Masses 1, 1, 5 and 10 with charges 1, 3, 2 and 1 in a 3D trap, at coupling 0.2

In the 3D continuum (ħ = 1), with no exchange symmetry imposed,
H = p₁²/2 + p₂²/2 + p₃²/10 + p₄²/20 + r₁²/2 + 3r₂²/2 + r₃² + r₄²/2 + 0.6/r₁₂ + 0.4/r₁₃ + 0.2/r₁₄ + 1.2/r₂₃ + 0.6/r₂₄ + 0.4/r₃₄.
Bound the lowest energy E.

Final and intermediate bounds are rounded outwards (lower ones down, upper ones up), with their coefficients rounded in the safe direction. Gaps come from the printed bounds.

1. No repulsion. Dropping the positive repulsion leaves independent oscillators, so E ≥ (3/2)(1 + √3 + √10/5 + √10/10) ≥ 5.521.

2. Tangents. By convexity in r², g/r ≥ 3g/(2d) − gr²/(2d³):
d = 1.7: 0.6/r₁₂ ≥ 0.5294 − 0.123r₁₂²/2
d = 1.6: 0.4/r₁₃ ≥ 0.375 − 0.098r₁₃²/2
d = 2: 0.2/r₁₄ ≥ 0.15 − 0.025r₁₄²/2
d = 1.4: 1.2/r₂₃ ≥ 1.2857 − 0.438r₂₃²/2
d = 1.4: 0.6/r₂₄ ≥ 0.6428 − 0.219r₂₄²/2
d = 1.2: 0.4/r₃₄ ≥ 0.5 − 0.232r₃₄²/2
The potential is then at least 3.4829 + Σ Kᵢⱼrᵢ·rⱼ/2, with K = [0.754, 0.123, 0.098, 0.025; 0.123, 2.22, 0.438, 0.219; 0.098, 0.438, 1.232, 0.232; 0.025, 0.219, 0.232, 0.524].

3. A sum of squares. For symmetric B and the mass matrix M, Σ ‖(∇ⱼ + (Br)ⱼ)ψ‖²/(2mⱼ) ≥ 0 says that the kinetic energy plus r·BM⁻¹Br/2 is at least (3/2)Σ Bᵢᵢ/mᵢ. B = [0.85, 0.05, 0.06, 0.01; 0.05, 1.48, 0.22, 0.12; 0.06, 0.22, 2.4, 0.29; 0.01, 0.12, 0.29, 2.17] leaves
K − BM⁻¹B = [0.02827, 0.00374, 0.00691, 0.00485; 0.00374, 0.01598, 0.00032, 0.0021; 0.00691, 0.00032, 0.01959, 0.00287; 0.00485, 0.0021, 0.00287, 0.02179],
which is diagonally dominant, hence nonnegative. Dropping it, E ≥ 3.4829 + (3/2)(0.85 + 1.48 + 2.4/5 + 2.17/10) ≥ 8.023.

4. A Gaussian trial state. In exp(−r·Cr/20), ⟨pᵢ²⟩ = 0.15Cᵢᵢ, and each Cartesian component has the covariance 5C⁻¹. A component of rᵢⱼ has the variance σ² = 5(C⁻¹ᵢᵢ + C⁻¹ⱼⱼ − 2C⁻¹ᵢⱼ), and ⟨1/rᵢⱼ⟩ = √(2/π)/σ. Take C = [8, 1, 1, 0; 1, 14, 3, 2; 1, 3, 22, 3; 0, 2, 3, 19], whose leading minors are 8, 111, 2362, 43455, with C⁻¹ = [5503, −358, −211, 71; −358, 3253, −389, −281; −211, −389, 2077, −287; 71, −281, −287, 2362]/43455.
Kinetic energy: 0.075(8 + 14 + 22/5 + 19/10) = 2.1225
Trap: (15/2)(5503 + 3·3253 + 2·2077 + 2362)/43455 ≤ 3.7588
Repulsion: √(17382/π)·(0.6/√9472 + 0.4/√8002 + 0.2/√7723 + 1.2/√6108 + 0.6/√6177 + 0.4/√5013) ≤ 3.0907
So E ≤ 2.1225 + 3.7588 + 3.0907 = 8.972.

Result: 8.023 ≤ E ≤ 8.972. The gap is 27.5% of the trial energy's rise above step 1, 3.451.

Second case. With no exchange symmetry imposed,
H = p₁²/2 + p₂²/2 + p₃²/10 + p₄²/20 + r₁²/2 + 3r₂²/2 + r₃² + r₄²/2 + 1.5/r₁₂ + 1/r₁₃ + 0.5/r₁₄ + 3/r₂₃ + 1.5/r₂₄ + 1/r₃₄.

1. No repulsion. As in the last case.

2. Tangents. By convexity in r², g/r ≥ 3g/(2d) − gr²/(2d³):
d = 2: 1.5/r₁₂ ≥ 1.125 − 0.188r₁₂²/2
d = 1.8: 1/r₁₃ ≥ 0.8333 − 0.172r₁₃²/2
d = 2: 0.5/r₁₄ ≥ 0.375 − 0.063r₁₄²/2
d = 1.6: 3/r₂₃ ≥ 2.8125 − 0.733r₂₃²/2
d = 1.6: 1.5/r₂₄ ≥ 1.4062 − 0.367r₂₄²/2
d = 1.5: 1/r₃₄ ≥ 1 − 0.297r₃₄²/2
The potential is then at least 7.552 + Σ Kᵢⱼrᵢ·rⱼ/2, with K = [0.577, 0.188, 0.172, 0.063; 0.188, 1.712, 0.733, 0.367; 0.172, 0.733, 0.798, 0.297; 0.063, 0.367, 0.297, 0.273].

3. A sum of squares. B = [0.74, 0.09, 0.12, 0.04; 0.09, 1.28, 0.44, 0.23; 0.12, 0.44, 1.68, 0.41; 0.04, 0.23, 0.41, 1.32] leaves
K − BM⁻¹B = [0.01826, −0.00528, 0.00164, −0.00242; −0.00528, 0.02149, 0.00173, 0.00256; 0.00164, 0.00173, 0.00871, −0.00088; −0.00242, 0.00256, −0.00088, 0.01064],
which is diagonally dominant, hence nonnegative. Dropping it, E ≥ 7.552 + (3/2)(0.74 + 1.28 + 1.68/5 + 1.32/10) = 11.284.

4. A Gaussian trial state. Take C = [7, 1, 1, 1; 1, 12, 5, 3; 1, 5, 16, 4; 1, 3, 4, 12], whose leading minors are 7, 83, 1151, 12256, with C⁻¹ = [1788, −100, −54, −106; −100, 1212, −326, −186; −54, −326, 927, −223; −106, −186, −223, 1151]/12256.
Kinetic energy: 0.075(7 + 12 + 16/5 + 12/10) = 1.755
Trap: (15/2)(1788 + 3·1212 + 2·927 + 1151)/12256 ≤ 5.1581
Repulsion: √(4902.4/π)·(1.5/√3200 + 1/√2823 + 0.5/√3151 + 3/√2791 + 1.5/√2735 + 1/√2524) ≤ 6.3054
So E ≤ 1.755 + 5.1581 + 6.3054 ≤ 13.219.

Result: 11.284 ≤ E ≤ 13.219. The gap is 25.1% of the trial energy's rise above step 1, 7.698.

Third case. With no exchange symmetry imposed,
H = p₁²/2 + p₂²/2 + p₃²/10 + p₄²/20 + r₁²/2 + 3r₂²/2 + r₃² + r₄²/2 + 3/r₁₂ + 2/r₁₃ + 1/r₁₄ + 6/r₂₃ + 3/r₂₄ + 2/r₃₄.

1. No repulsion. Dropping the positive repulsion leaves independent oscillators, so E ≥ (3/2)(1 + √3 + √10/5 + √10/10) ≥ 5.52.

2. Tangents. By convexity in r², g/r ≥ 3g/(2d) − gr²/(2d³):
d = 2.2: 3/r₁₂ ≥ 2.045 − 0.282r₁₂²/2
d = 2.1: 2/r₁₃ ≥ 1.428 − 0.216r₁₃²/2
d = 2.134: 1/r₁₄ ≥ 0.702 − 0.103r₁₄²/2
d = 2: 6/r₂₃ ≥ 4.5 − 0.75r₂₃²/2
d = 2: 3/r₂₄ ≥ 2.25 − 0.375r₂₄²/2
d = 2: 2/r₃₄ ≥ 1.5 − 0.25r₃₄²/2
The potential is then at least 12.425 + Σ Kᵢⱼrᵢ·rⱼ/2, with K = [0.399, 0.282, 0.216, 0.103; 0.282, 1.593, 0.75, 0.375; 0.216, 0.75, 0.784, 0.25; 0.103, 0.375, 0.25, 0.272].

3. A sum of squares. B = [0.59, 0.15, 0.16, 0.08; 0.15, 1.22, 0.47, 0.25; 0.16, 0.47, 1.6, 0.27; 0.08, 0.25, 0.27, 1.29] leaves
K − BM⁻¹B = [0.02264, −0.00654, −0.00226, −0.00066; −0.00654, 0.03167, −0.00455, 0.00037; −0.00226, −0.00455, 0.01821, −0.00153; −0.00066, 0.00037, −0.00153, 0.02211],
which is diagonally dominant, hence nonnegative. Dropping it, E ≥ 12.425 + (3/2)(0.59 + 1.22 + 1.6/5 + 1.29/10) ≥ 15.81.

4. A Gaussian trial state. Take C = [7, 2, 0, 0; 2, 11, 6, 3; 0, 6, 13, 3; 0, 3, 3, 11], whose leading minors are 7, 73, 697, 6947, with C⁻¹ = [1069, −268, 114, 42; −268, 938, −399, −147; 114, −399, 740, −93; 42, −147, −93, 697]/6947.
Kinetic energy: 0.075(7 + 11 + 13/5 + 11/10) ≤ 1.628
Trap: (15/2)(1069 + 3·938 + 2·740 + 697)/6947 ≤ 6.543
Repulsion: √(2778.8/π)·(3/√2543 + 2/√1581 + 1/√1682 + 6/√2476 + 3/√1929 + 2/√1623) ≤ 11.085
So E ≤ 1.628 + 6.543 + 11.085 ≤ 19.26.

Result: 15.81 ≤ E ≤ 19.26. The gap is 25.1% of the trial energy's rise above step 1, 13.74.